Casimir bounds for Mn₁₆ as an octagonal antiprism

Sites 1, 3, 5, 7, 9, 11, 13, 15 are Mn⁴⁺ (s = 3/2); sites 2, 4, 6, 8, 10, 12, 14, 16 are Mn³⁺ (s = 2). H = Σ J Sᵢ·Sⱼ over 32 bonds (model values, cm⁻¹):
J = 60 on 1–10, 2–11, 3–12, 4–13, 5–14, 6–15, 7–16, 8–9
J = 40 on 1–8, 1–9, 2–3, 3–11, 4–5, 5–13, 6–7, 7–15, 9–10, 11–12, 13–14, 15–16
J = −10 on 1–2, 3–4, 5–6, 7–8, 9–16, 10–11, 12–13, 14–15
J = −4 on 2–10, 4–12, 6–14, 8–16
Bound E₀, the lowest of its 2.6×10¹⁰ energies, by splitting H into solvable pieces.

Bounds are rounded outwards (lower ones down, upper ones up). Gaps, the slack and its shares come from the printed numbers.

If H is a sum of pieces, E₀ is at least the sum of their lowest eigenvalues. S(A) sums the spins on the sites A, so S(A)² = Σ s(s+1) + 2Σ Sᵢ·Sⱼ. Two such spins of sizes a and b, coupled to c (written a ⊗ b → c), have S(A)·S(B) = [c(c+1) − a(a+1) − b(b+1)]/2. Images are under the 8 symmetries generated by (1 3 5 7)(2 4 6 8)(9 11 13 15)(10 12 14 16) and (1 9)(2 16)(3 15)(4 14)(5 13)(6 12)(7 11)(8 10).

Minimizing each bond, E₀ ≥ −8×10×(3/2)×2 − 8×40×(3/2)×(2 + 1) − 4×40×(3/2)×(3/2 + 1) − 8×60×(3/2)×(2 + 1) − 4×4×2×2 = −4504. That would need S₁·S(8,9,10) = −2×4.5 − 3.75 = −12.75, below its minimum −9.75.

A star is a site with some of its neighbours. A linear program shares the couplings among stars:
  40 S₁·S(8,10) ≥ −40×(3/2)×(4 + 1) = −300 [8 images]
  20 S₁·S(9,10) ≥ −20×(3/2)×(7/2 + 1) = −135 [8 images]
  −10 S₁·S₂ ≥ −10×(3/2)×2 = −30; likewise S₃·S₄, S₅·S₆, S₇·S₈, S₉·S₁₆, S₁₀·S₁₁, S₁₂·S₁₃ and S₁₄·S₁₅
  −4 S₂·S₁₀ ≥ −4×2×2 = −16; likewise S₄·S₁₂, S₆·S₁₄ and S₈·S₁₆
Pairs in several pieces get their full J: 2×20 = 40 on 1–9; 40 + 20 = 60 on 1–10 (and pairs equivalent by symmetry). So E₀ ≥ −8×300 − 8×135 − 8×30 − 4×16 = −3784. No weights do better: ⟨Sᵢ·Sⱼ⟩ = 3 on 1–2; −3 on 1–8; −2.25 on 1–9; −4.5 on 1–10; 4 on 2–10 (and images) obeys all such inequalities at this energy. But it makes S(1,8,9)² = 13.5 + 2×(−3 − 2.25 − 4.5) = −6, below its minimum 0.

Adding triangles:
  20 S₁·S(8,10) ≥ −20×(3/2)×(4 + 1) = −150 [8 images]
  10 S(1,8,9)² ≥ 0 [8 images]
  −10 S₁·S₂ ≥ −10×(3/2)×2 = −30; likewise S₃·S₄, S₅·S₆, S₇·S₈, S₉·S₁₆, S₁₀·S₁₁, S₁₂·S₁₃ and S₁₄·S₁₅
  20 S₁·S₁₀ ≥ −20×(3/2)×(2 + 1) = −90; likewise S₂·S₁₁, S₃·S₁₂, S₄·S₁₃, S₅·S₁₄, S₆·S₁₅, S₇·S₁₆ and S₈·S₉
  −4 S₂·S₁₀ ≥ −4×2×2 = −16; likewise S₄·S₁₂, S₆·S₁₄ and S₈·S₁₆
Pairs in several pieces get their full J: 2×20 = 40 on 1–8, 1–9; 3×20 = 60 on 1–10 (and pairs equivalent by symmetry). Subtract the squares' s(s+1) terms, 160×3.75 + 80×6 = 1080. So E₀ ≥ −8×150 − 8×30 − 8×90 − 4×16 − 1080 = −3304. Bicliques such as S(1,9)·S(8,10) gain nothing.

S(A)², S(B)² and S(A)·S(B) commute, so mixed pieces are solvable too, bonded or not:
  −2 S(1,10)·S(2,3,11) + 9 S(1,10)² + 0.3 S(2,3,11)² is least at 1/2 ⊗ 1 → 3/2: −2×0.5 + 9×0.75 + 0.3×2 = 6.35 [8 images]
  2 S₁·S(3,10,11) ≥ −2×(3/2)×(5 + 1) = −18 [8 images]
  39.4 S(1,9)·S(8,10) + 24.2 S(1,9)² is least at 3 ⊗ 4 → 1: 39.4×(−15) + 24.2×12 = −300.6 [4 images]
  −4.8 S₁·S(2,9) + S(2,9)² is least at 3/2 ⊗ 7/2 → 5: −4.8×5.25 + 15.75 = −9.45 [8 images]
  −1.2 S₁·S₂ ≥ −1.2×(3/2)×2 = −3.6; likewise S₃·S₄, S₅·S₆, S₇·S₈, S₉·S₁₆, S₁₀·S₁₁, S₁₂·S₁₃ and S₁₄·S₁₅
Pairs in several pieces get their full J: −1.2 − 2×2 − 4.8 = −10 on 1–2; 2 − 2 = 0 on 1–3, 1–16; 39.4 + 0.6 = 40 on 1–8; 48.4 + 2×0.6 − 2×4.8 = 40 on 1–9; 39.4 + 18 + 2 + 0.6 = 60 on 1–10; 2×2 − 2×2 = 0 on 1–11; −2×2 = −4 on 2–10 (and pairs equivalent by symmetry). Subtract the squares' s(s+1) terms, 278.4×3.75 + 82.4×6 = 1538.4. So E₀ ≥ 8×6.35 − 8×18 − 4×300.6 − 8×9.45 − 8×3.6 − 1538.4 = −2938.4.

Any state's mean energy bounds E₀ from above. A collinear state with 3, 4, 7, 8, 10, 11, 14, 15 down frustrates 1–9, 2–10, 3–11, 4–12, 5–13, 6–14, 7–15, 8–16 and gives −8×180 − 8×120 − 8×30 + 4×16 + 4×90 = −2216. In a coupled state Sᵢ acts as gᵢS(A) (projection theorem), with g = 1 at first. Joining A to B adds the energy K times the product S(A)·S(B), where K = Σ J gᵢgⱼ over the bonds between them:
  Align S(1,9) to 3: g = 1/2, inner bonds 40×2.25 = 90.
  Align S(2,12) to 4: g = 1/2.
  Align S(3,11) to 3: g = 1/2, inner bonds 40×2.25 = 90.
  Align S(4,14) to 4: g = 1/2.
  Align S(5,13) to 3: g = 1/2, inner bonds 40×2.25 = 90.
  Align S(6,16) to 4: g = 1/2.
  Align S(7,15) to 3: g = 1/2, inner bonds 40×2.25 = 90.
  Align S(8,10) to 4: g = 1/2.
  S(4,14) with S(5,13), 4 ⊗ 3 → 1: product (2 − 20 − 12)/2 = −15, K = 2×40×(1/2)×(1/2) + 2×60×(1/2)×(1/2) = 50, energy −750; g scales by (20 − 15)/2 = 5/2 and −3/2.
  S(1,9) with S(8,10), 3 ⊗ 4 → 1: product (2 − 12 − 20)/2 = −15, K = 2×40×(1/2)×(1/2) + 2×60×(1/2)×(1/2) = 50, energy −750; g scales by (12 − 15)/2 = −3/2 and 5/2.
  S(6,16) with S(7,15), 4 ⊗ 3 → 1: product (2 − 20 − 12)/2 = −15, K = 2×40×(1/2)×(1/2) + 2×60×(1/2)×(1/2) = 50, energy −750; g scales by (20 − 15)/2 = 5/2 and −3/2.
  S(1,8,9,10) with S(4,5,13,14), 1 ⊗ 1 → 2: product (6 − 2 − 2)/2 = 1, K = 0, energy 0; g scales by 1/2 and 1/2.
  S(2,12) with S(3,11), 4 ⊗ 3 → 1: product (2 − 20 − 12)/2 = −15, K = 2×40×(1/2)×(1/2) + 2×60×(1/2)×(1/2) = 50, energy −750; g scales by (20 − 15)/2 = 5/2 and −3/2.
  S(1,4,5,8,9,10,13,14) with S(6,7,15,16), 2 ⊗ 1 → 1: product (2 − 6 − 2)/2 = −3, K = −2×10×(−3/8)×(5/4) − 2×10×(−3/4)×(5/8) − 2×4×(5/8)×(5/4) = 12.5, energy −37.5; g scales by (6 − 3)/2 = 3/2 and −1/2.
  S(1,4…10,13,14,15,16) with S(2,3,11,12), 1 ⊗ 1 → 0: product (0 − 2 − 2)/2 = −2, K = −2×10×(−9/16)×(5/4) − 2×10×(−3/4)×(15/16) − 2×4×(15/16)×(5/4) = 18.75, energy −37.5.
So E₀ ≤ 4×90 − 4×750 − 2×37.5 = −2715, with S = 0.

method | certified E₀ | relative gap to −2763.7
32 bonds | ≥ −4504.0 | 63%
+ 176 stars | ≥ −3784.0 | 37%
+ 16 triangles | ≥ −3304.0 | 20%
+ 16 bicliques | ≥ −3304.0 | 20%
36 pieces as above | ≥ −2938.4 | 6.3%
best mixed pieces found on pairs, ≤ 6 connected sites, stars or bicliques (0.3 s) | ≥ −2937.2 | 6.3%
SDP, ⟨O†O⟩ ≥ 0 for O linear in the spins (20 moments, <0.1 s) | ≥ −3478.3 | 26%
SDP, O quadratic (986 moments, 3 s) | ≥ −2768.9 | 0.19%
collinear | ≤ −2216.0 | 20%
coupled | ≤ −2715.0 | 1.8%
matrix-product state (80 multiplets kept, S = 0, 4 s) | ≤ −2763.7 | 0

Uncertified ⟨Sᵢ·Sⱼ⟩, averaged over images, in the matrix-product state (coupled state in brackets): 2.04 (1.41) on 1–2, −3.35 (−3.75) on 1–8, 2.16 (2.25) on 1–9, −4.01 (−3.75) on 1–10, −3.07 (−2.34) on 2–10. The last split's slack, −2763.7 + 2938.4 = 174.7, divides among its pieces by how far their means in that state (from unrounded correlations) exceed their minima:
piece | mean | minimum | share with images
−2 S(1,10)·S(2,3,11) + 9 S(1,10)² + 0.3 S(2,3,11)² | 16.1 | 6.35 | 45%
2 S₁·S(3,10,11) | −13.5 | −18 | 21%
39.4 S(1,9)·S(8,10) + 24.2 S(1,9)² | −293.6 | −300.6 | 16%
−4.8 S₁·S(2,9) + S(2,9)² | −6.55 | −9.45 | 13%
−1.2 S₁·S₂ | −2.45 | −3.6 | 5%